Seven quantum particles joined as a network of 9 bonds: bounds from springs

Seven distinguishable particles of mass 1 move in the two-dimensional continuum at zero total momentum. They are bonded along 12, 13, 14, 16, 23, 24, 34, 56, 67, and H = Σpᵢ²/2mᵢ + Σ_bonds v(r), with ħ = 1. Bound the ground-state energy E for v = √r and v = r³.

Bounds are rounded outwards (lower ones down, upper ones up), and the constants in their formulas in the safe direction; error margins can move even an exact value by one in its last digit. Percentages come from the printed numbers.

If the kinetic energy is at least Σap², with each p conjugate to its bond, then E is at least the sum of the lowest levels e(a) of ap² + v. The naive split divides each particle's 1/2m equally among its bonds. Any springs kr²/2 on the bonds give a split that wastes nothing: if their ground state has ⟨r²⟩ = D on a bond, then a = kD²/2 and p = Σₗ⟨rₗ·r⟩pₗ/⟨r²⟩ (optimized Hall–Post). In the tables D, a and e are rounded down in turn, and sums count each bond of a row. For k = 1 the normal modes' z = ω² solve (z − 1)(z − 4)²(z³ − 9z² + 21z − 7) = 0, and are 0.398, 1, 3.34, 4, 4, 5.26, so Σω = ΣD ≈ 9.75.
bonds | naive a | D | a
12, 13, 14 | 1/8 + 1/6 = 7/24 | 0.971529 | 0.471934
16 | 1/8 + 1/6 = 7/24 | 1.186281 | 0.703631
23, 24, 34 | 1/6 + 1/6 = 1/3 | 0.999999 | 0.499999
56, 67 | 1/2 + 1/6 = 2/3 | 1.325825 | 0.878905

For v = √r, scaling gives e(a) ≥ 1.51575 a^(1/5). The best springs obey k ∝ 1/D^(3/4), solved by iteration (0.07 s) and rounded.
bond | naive e | e at k = 1 | tuned k | D | a | e
12 (×3) | 1.184 | 1.30437 | 1 | 0.97821 | 0.47844 | 1.30795
16 | 1.184 | 1.41285 | 0.8 | 1.32013 | 0.69709 | 1.41021
23 (×3) | 1.216 | 1.31953 | 0.98 | 1.00758 | 0.49745 | 1.31818
56 (×2) | 1.397 | 1.47712 | 0.7 | 1.57992 | 0.87365 | 1.47535
Summing over bonds gives E ≥ 11.178 (naive), 12.23879 (k = 1) and 12.23930 (tuned k). Parabolas α + 0.338 kr²/2 that touch v lie above it, so envelope theory gives Σα + Σω ≤ 7.991 + 9.165 × √0.338, and E ≤ 13.320. A Gaussian with variances sD has ⟨H⟩ ≤ 2.2913/s + 10.029 s^(1/4), so E ≤ 12.313 at s = 0.931. Write it as exp(−ρ²/4s). Any function of this hyperradius ρ sees at most −0.76377∇² + 5.4744 √ρ in 12 dimensions, the operator that reproduces those terms, so E ≤ 12.296.
Thus 12.23930 ≤ E ≤ 12.296. Relative to the best upper bound, the three splits fall short by 9.1%, 0.47% and 0.46%, and the envelope misses by 8.3%. Tuning the springs closes under 1% of the gap left at k = 1.

For v = r³, scaling gives e(a) ≥ 2.18746 a^(3/5). The best springs obey k ∝ √D, solved by iteration (0.09 s) and rounded.
bond | naive e | e at k = 1 | tuned k | D | a | e
12 (×3) | 1.044 | 1.39401 | 0.88 | 1.032284 | 0.468868 | 1.38857
16 | 1.044 | 1.77152 | 0.96 | 1.213526 | 0.706869 | 1.77641
23 (×3) | 1.131 | 1.44318 | 0.89 | 1.061489 | 0.501407 | 1.44562
56 (×2) | 1.715 | 2.02444 | 1 | 1.327018 | 0.880488 | 2.02662
Summing over bonds gives E ≥ 10.999 (naive), 14.33197 (k = 1) and 14.33222 (tuned k). Parabolas α + 2.7 kr²/2 that touch v lie below it, so envelope theory gives Σα + Σω ≥ −2.568 + 9.378 × √2.7, and E ≥ 12.841. A Gaussian with variances sD has ⟨H⟩ ≤ 2.3447/s + 40.689 s^(3/2), so E ≤ 14.393 at s = 0.272. Functions of its hyperradius see at most −0.78157∇² + 0.92253 ρ³ in 12 dimensions, so E ≤ 14.376.
Thus 14.33222 ≤ E ≤ 14.376. Relative to the best upper bound, the three splits fall short by 23%, 0.31% and 0.30%, and the envelope misses by 11%. Tuning the springs closes under 1% of the gap left at k = 1.